Saturation field of competing exchange on the triangle-decorated Union Jack lattice, J = (−2, 0.6, 1, 1, 0.8)

Spins 1/2 sit on the infinite Union Jack lattice with an extra site joined to both ends of every bond. Its 2D cell has eight sites (A, B, C1, C2, D1 to D4), and A(1,0) is A shifted by (1,0) cells. Each cell's 18 bonds form five symmetry classes:
class 1, J₁ = −2: A–A(1,0), A–A(0,1) (original bonds, making a connected net)
class 2, J₂ = 0.6: A–C1, A–C1(−1,0), A–C2, A–C2(0,1) (making a connected net)
class 3, J₃ = 1: A–B, A–B(−1,0), A–B(0,1), A–B(−1,1) (original bonds, making a connected net)
class 4, J₄ = 1: A–D1, A–D2, A–D3, A–D4(−1,0) (making four-arm stars)
class 5, J₅ = 0.8: B–D1, B–D2(0,−1), B–D3(1,−1), B–D4 (making four-arm stars)
H = Σ J Sᵢ·Sⱼ − h Σ Sᶻᵢ counts each bond once, with ħ = 1. Bound h*, the least h at which the fully polarized state is a ground state.

Bounds are rounded outwards (lower ones down, upper ones up). Gaps come from the printed bounds.

Let p₁, p₂, p₃, p₄, p₅ average the singlet projector Π = 1/4 − S·S by class, and n average ν = 1/2 − Sᶻ. A cell's energy exceeds the polarized state's by 4p₁ − 2.4 p₂ − 4p₃ − 4p₄ − 3.2 p₅ + 8hn. Since 0 ≤ Πᵢⱼ ≤ νᵢ + νⱼ, and the antiferromagnetic couplings sum to 10.4 at A, 7.2 at B, 1.2 at C1 and 1.8 at D1, h* ≤ 10.4.

Give a magnon, or one flipped spin, the amplitudes u = 9, −6, −1, −1, 0, 0, 0, 0 on A, B, C1, C2, D1, D2, D3, D4 in every cell. A bond's Π is then (Δu)²/2, and by class Σ(Δu)² is 0, 4 × 10² = 400, 4 × 15² = 900, 4 × 9² = 324 and 4 × 6² = 144. So h* ≥ (0.6 × 400 + 900 + 324 + 0.8 × 144)/(2 × 119) = 564/85 > 6.635.

This optimized state lies below the polarized one for h under its entry, by interval arithmetic.
state | h* ≥
one magnon, with Bloch phases (0°, 0°) per cell | 6.664
A search for compact bound states of two, three or four magnons found none that beats one magnon.

Spread the coefficients of 4p₁ − 2.4 p₂ − 4p₃ − 4p₄ − 3.2 p₅ + 8hn over a cluster to make an operator W, perhaps with added terms whose weights cancel over equivalent places. If W ≥ 0, then summing its symmetry copies shows that no state lies below the polarized one, so h* ≤ h. Here is one of 12 clusters tried with tuned weights, the best trade-off of bound and simplicity in its size range:
I, a class-3 bond with six of its 19 neighbours: A, B, A(1,0), A(0,−1), C1, C2, D4, D2(0,−1)
The table has the best h at which a search by Newton's method certified each, to 0.001, with the number of free weights in brackets.
cluster | sites | equal weights | tuned weights | added pair terms | added three-site terms | gap relative to 6.664 | seconds
I | 8 | 6.730 | 6.665 (3) | 6.665 (7) | 6.665 (13) | 0.015% | 0.6

At h = 6.67, number the sites of I from 1 to 8 and share out these weights evenly:
Π, class 1, total 4: 4 over 1–3, 1–4
Π, class 2, total −2.4: −1.3 over 1–5, 1–6; −1.1 over 3–5, 4–6
Π, class 3, total −4: −1.5 over 1–2; −2.5 over 2–3, 2–4
Π, class 4, total −4: −4 over 3–7, 4–8
Π, class 5, total −3.2: −3.2 over 2–7, 2–8
ν, A sites, total 6.67: 1.9 over 1; 4.77 over 3, 4
ν, B sites, total 6.67: 6.67 over 2
ν, C sites, total 13.34: 13.34 over 5, 6
ν, D sites, total 26.68: 26.68 over 7, 8
With 1 to 6 flipped spins, W's lowest levels are 0.0019, 0.44, 1.0, 8.1, 15, 23, and no other sector of flipped spins goes below the least of them. Interval Cholesky factorization proves W ≥ 0.0019 outside the polarized state, where it vanishes, so h* ≤ 6.67. The table's 6.665 comes from a separate certificate at that h, with the weights tuned to seven decimals.

The best upper bound is the table's entry for I with tuned weights, whose certificate isn't printed. So 6.664 ≤ h* ≤ 6.665. The two sides are only 0.001 apart.